Resonant atoms and molecules on the diamond lattice at filling 2

Each site of the infinite diamond lattice holds any number of atoms a and molecules b, with n = n_a + 2n_b. A site has 4 neighbours.
H = −Σ_⟨ij⟩ K_ij + Σ u_i, with K_ij = a_i†a_j + ½b_i†b_j + h.c. and u = 4n(n − 1) + 4n_b − 2(b†a² + h.c.).
Bound e, the lowest energy per site at mean density ⟨n⟩ = 2.

Bounds and percentage ranges are rounded outwards (lower ends down, upper ends up). Gaps and other percentages come from the printed numbers.

Anderson's bound writes H as a sum of overlapping cluster Hamiltonians h, each at least its lowest level. A chemical potential handles the density: replacing u by v = u − 6.1n shifts e by −12.2. Each h conserves N = Σ n, so small N can be diagonalized (levels at or near the minimum are rounded down, to certified floors). For the tail of large N, h is bounded by a sum of one-site floors, since ±K_ij ≤ n_i + n_j, and b†a² + h.c. ≤ 4n_b + ¼n_a(n_a − 1) gives u ≥ −(11/2)n + (7/2)n².
A bond has h = −K₁₂ + ¼(v₁ + v₂). For N = 0…7 the lowest levels are 0, −2.525, −4.323, −5.219, −5.2411, −4.339, −2.518, 0.24. For whole n the floor is 0.875n² − 3.9n ≥ 3n − 13.6 on each end, so h ≥ 3N − 27.2, which is at least −3.2 from N = 8 on. So e ≥ 12.2 + 2 × (−5.2411) ≥ 1.717.

For the star of bonds around a site, let h be 0.57u − 4.7n at the centre, plus the mean of 0.43u − 2.91n − 2K over its 4 neighbours. For N = 0…12 the lowest levels are 0, −4.938, −7.026, −8.488, −9.688, −10.68, −11.472, −12.057, −12.442, −12.6334, −12.631, −12.432, −12.037, and none is below −11.447 from there to N = 21. For whole n the floor is 1.995n² − 9.835n ≥ 2n − 17.55 on the centre and 0.37625n² − 1.81875n ≥ 2n − 9.6875 on each of 4 tips, so h ≥ 2N − 56.3, which is at least −12.3 from N = 22 on. The stars add up to H with u replaced by u − 7.61n, so e ≥ 15.22 − 12.6334 ≥ 2.586.

Trial states bound e from above. The best Gutzwiller product of one-site states that was found has probabilities P(0), P(1), … ≈ 0.016, 0.235, 0.510, 0.212, 0.026, 0.001, <0.001, … with |⟨a⟩| = 1.23 and |⟨b⟩| = 0.16. From its unrounded amplitudes, on-site energy 9.216 and hopping −6.131 give e ≤ 3.085. Products of clusters of 2 sites, holding 1/4 of the bonds, give 3.049. Those of 3 sites, holding 1/3 of the bonds, give 3.037.

In the table, a cluster's bonds first have equal weights within a class, each with its share of its ends. Then each u, n and bond gets its own weight. The chemical potential is optimized for every entry. Sectors up to the listed N are certified one by one, on symmetric states, which hold the lowest level by Perron–Frobenius. Gaps from the reweighted bounds to 3.037 are relative to T = 6.15, the size of the hopping energy in the cluster product.
clusters | sites | N ≤ | states in the largest sector | e ≥ (equal) | e ≥ (reweighted) | gap | seconds
bonds | 2 | 18 | 195 | 1.717 | 1.717 | 21% | 0.1
pairs of adjacent bonds | 3 | 13 | 844 | 2.197 | 2.217 | 13% | 0.3
stars | 5 | 25 | 164655 | 2.576 | 2.589 | 7.3% | 120

Once averaged over the lattice's symmetries, a state has the same ⟨n⟩, ⟨u⟩ and ⟨K⟩ throughout each class, and reweighting exploits that. The optimum of the equally weighted stars has these uncertified averages:
part | averages | its best share of the class's u or K
α: 1 site of degree 4 | ⟨n⟩ = 2.00, ⟨u⟩ = 9.15 | 0.57
β: 4 sites of degree 1 | ⟨n⟩ = 2.00, ⟨u⟩ = 8.80 | 0.43
4 bonds α–β | ⟨K⟩ = 3.20 | 1.00
After reweighting, ⟨u⟩ = 8.99 on sites and ⟨K⟩ = 3.20 on bonds. Leaving the weights of n or of u unoptimized gives 2.581 or 2.576. With all weights free, also making equivalent sites agree on every P(n) up to n = 5 gives 2.593. At the reweighted optimum (2.589) the 5-site cluster has N = 10, and P(n) ≈ 0.014, 0.224, 0.533, 0.208, 0.020, 0.001, <0.001, … on a site of degree 4, against 0.015, 0.234, 0.513, 0.212, 0.025, 0.001, <0.001, … in the cluster product. Thus 2.593 ≤ e ≤ 3.037, and the Gutzwiller bound is too high by 0.78% to 8.0% of T.

With the hopping scaled by s, using reweighted pairs of adjacent bonds:
s | e ≥ | Gutzwiller e ≤
1/4 | 6.213 | 6.535
1/2 | 5.209 | 5.807
3/4 | 3.805 | 4.549
5/4 | 0.529 | 1.501
3/2 | −1.224 | −0.160
2 | −4.850 | −3.637
As e is concave in s, the true hopping energy at s = 1 is at least (−4.85 − 3.037)/1 = −7.887 and at most (3.037 − 5.209)/0.5 = −4.344.